Cutting a 12-site piece of the triangular lattice into fragments: lower bounds in the attractive Hubbard model

The sites, with one orbital each, lie on a triangular grid:

   1       2   3
 4   5   6   7
       8       9
        10  11  12

The 17 nearest-neighbour bonds are 2–3, 4–5–6–7, 10–11–12, 1–4, 1–5, 2–6, 2–7, 3–7, 5–8, 6–8, 7–9, 8–10, 9–11 and 9–12. The Hamiltonian is H = −t Σ hᵢⱼ + U Σ nᵢ↑nᵢ↓, where hᵢⱼ = Σσ (c†ᵢσ cⱼσ + h.c.) hops along a bond. Here t = −1 and U = −4, so energies are in units of |t|.

We bound E₀, the lowest energy of this finite lattice model with 14 electrons, using interacting pieces of at most five sites.

Bounds are rounded outwards (lower ones down, upper ones up, after a tiny safety margin that can shift even round values). Gaps and percentages come from the printed numbers.

From above, the best determinant found gives −35.268 and a Lanczos vector of spin 0 over 627,264 determinants gives E₀ ≤ −37.185, with a hopping energy of −15.1. For a lower bound, put xᵢ = nᵢ − 1 and qᵢ = xᵢ²/2. Since Σxᵢ = 2, the on-site terms equal −4Σqᵢ − 4, and any multiple μ(Σxᵢ − 2) can be subtracted. If H is cut into pieces, E₀ is at least the sum of their lowest eigenvalues, each taken over all electron numbers N and spins S (Anderson's bound).

Start with the bonds. Each term is shared equally among those of the 17 pieces that contain it. Here μ = 1.8, which leaves a constant of −0.4. Like pieces share a row.

piece | how many | N, S | energy ≥
h₁₄ − 2(q₁ + q₄) − 0.9(x₁ + x₄) | 1 | 4, 0 | −3.801
h₁₅ − 2q₁ − q₅ − 0.9x₁ − 0.45x₅ | 3 | 2, 0 | −2.980
h₂₃ − (4/3)q₂ − 2q₃ − 0.6x₂ − 0.9x₃ | 5 | 4, 0 | −3.167
h₂₆ − (4/3)q₂ − q₆ − 0.6x₂ − 0.45x₆ | 5 | 2, 0 | −2.677
h₅₆ − (q₅ + q₆) − 0.45(x₅ + x₆) | 2 | 2, 0 | −2.562
h₉,₁₁ − (4/3)(q₉ + q₁₁) − 0.6(x₉ + x₁₁) | 1 | 2, 0 | −2.775

So E₀ ≥ −0.4 − 3.801 − 3×2.980 − 5×3.167 − 5×2.677 − 2×2.562 − 2.775 = −50.260. The pieces' ground states disagree: ⟨q₂⟩ is 0.322 in {2, 6} but 0.500 in {2, 3} (the symmetry-averaged trial state has 0.380). Moving a little of a term to the piece where it contributes the higher energy raises the sum.

The next table tunes the shares, then adds a free-electron piece that spans the whole graph (its minimum is −Σ|one-electron levels|), and then lets overlapping pieces trade terms Sᵢ·Sⱼ, xᵢxⱼ and longer hops that cancel in the sum. Each entry has its own tuned μ. A piece that lies inside a larger one is dropped.

pieces | how many | sites in each | equal | tuned | free piece | trades | gap/hopping energy | seconds
bonds | 17 | 2 | −49.72 | −48.89 | −42.70 | −42.70 | 37% | 2.2
stars (a site and its neighbours) | 7 | 3–5 | −39.92 | −38.14 | −38.14 | −38.07 | 5.9% | 3.3
connected triples | 25 | 3 | −43.95 | −41.31 | −40.39 | −40.10 | 19% | 5.6
connected sets of four | 40 | 4 | −43.22 | −38.79 | −38.78 | −38.53 | 8.9% | 30

For the stars, the three steps remove 65%, 0% and 3% of the equal shares' gap.

Here is a whole certificate on the stars, with the shares from the column “tuned” rounded. Here μ = −0.02, which leaves a constant of −4.04. A piece's slack is its mean in the trial state less its bound.

piece | copies | N, S | energy ≥ | slack
h₁₄ + h₁₅ + h₄₅ + 0.52(h₅₆ + h₅₈) − 0.08h₆₈ − 4(q₁ + q₄) − 4.09q₅ − 0.01q₆ + 0.01q₈ + 0.02(x₁ + x₄) − 0.04x₅ − 0.07x₆ − 0.08x₈ | 1 | 6, 0 | −8.364 | 0.072
h₂₃ + h₃₇ + 0.58h₂₆ + 1.03h₂₇ + 0.69h₆₇ + 0.62h₇₉ − 3.97q₂ − 4q₃ + 0.03q₆ − 4.07q₇ + 0.08q₉ + 0.06(x₂ + x₆) + 0.02x₃ + 0.11x₇ − 0.11x₉ | 1 | 6, 0 | −8.684 | 0.143
0.42h₂₆ − 0.03h₂₇ + 0.44h₅₆ + 0.08h₅₈ + 0.31h₆₇ + 0.58h₆₈ − 0.03q₂ + 0.02q₅ − 3.75q₆ − 0.42q₈ − 0.04x₂ + 0.04x₅ − 0.02x₇ + 0.08x₈ | 1 | 6, 0 | −3.145 | 0.211
0.04h₅₆ + 0.4h₅₈ + 0.5h₆₈ + 0.57h₈,₁₀ + 0.07q₅ − 0.27q₆ − 3.39q₈ − 0.63q₁₀ + 0.02x₅ + 0.03x₆ − 0.03x₁₀ | 1 | 4, 0 | −3.086 | 0.187
0.38h₇₉ + 0.45h₉,₁₁ + 0.67h₉,₁₂ + 0.27h₁₁,₁₂ + 0.07q₇ − 3.23q₉ − 0.42q₁₁ − 1.95q₁₂ − 0.07x₇ + 0.08x₉ + 0.11x₁₁ + 0.07x₁₂ | 1 | 4, 0 | −3.797 | 0.090
0.43h₈,₁₀ + 0.41h₁₀,₁₁ − 0.2q₈ − 3.15q₁₀ + 0.03q₁₁ + 0.02x₈ + 0.13x₁₀ − 0.01x₁₁ | 1 | 4, 0 | −2.294 | 0.151
0.55h₉,₁₁ + 0.33h₉,₁₂ + 0.59h₁₀,₁₁ + 0.73h₁₁,₁₂ − 0.85q₉ − 0.22q₁₀ − 3.61q₁₁ − 2.05q₁₂ + 0.05x₉ − 0.08(x₁₀ + x₁₁) − 0.05x₁₂ | 1 | 6, 0 | −4.751 | 0.121

So E₀ ≥ −4.04 − 8.364 − 8.684 − 3.145 − 3.086 − 3.797 − 2.294 − 4.751 = −38.161. The slacks add up to 0.975, which is this certificate's gap up to rounding, and 22% of that lies in the piece on {2, 5, 6, 7, 8}. The best entry in the table of all the cuts gives −38.07 ≤ E₀ ≤ −37.185.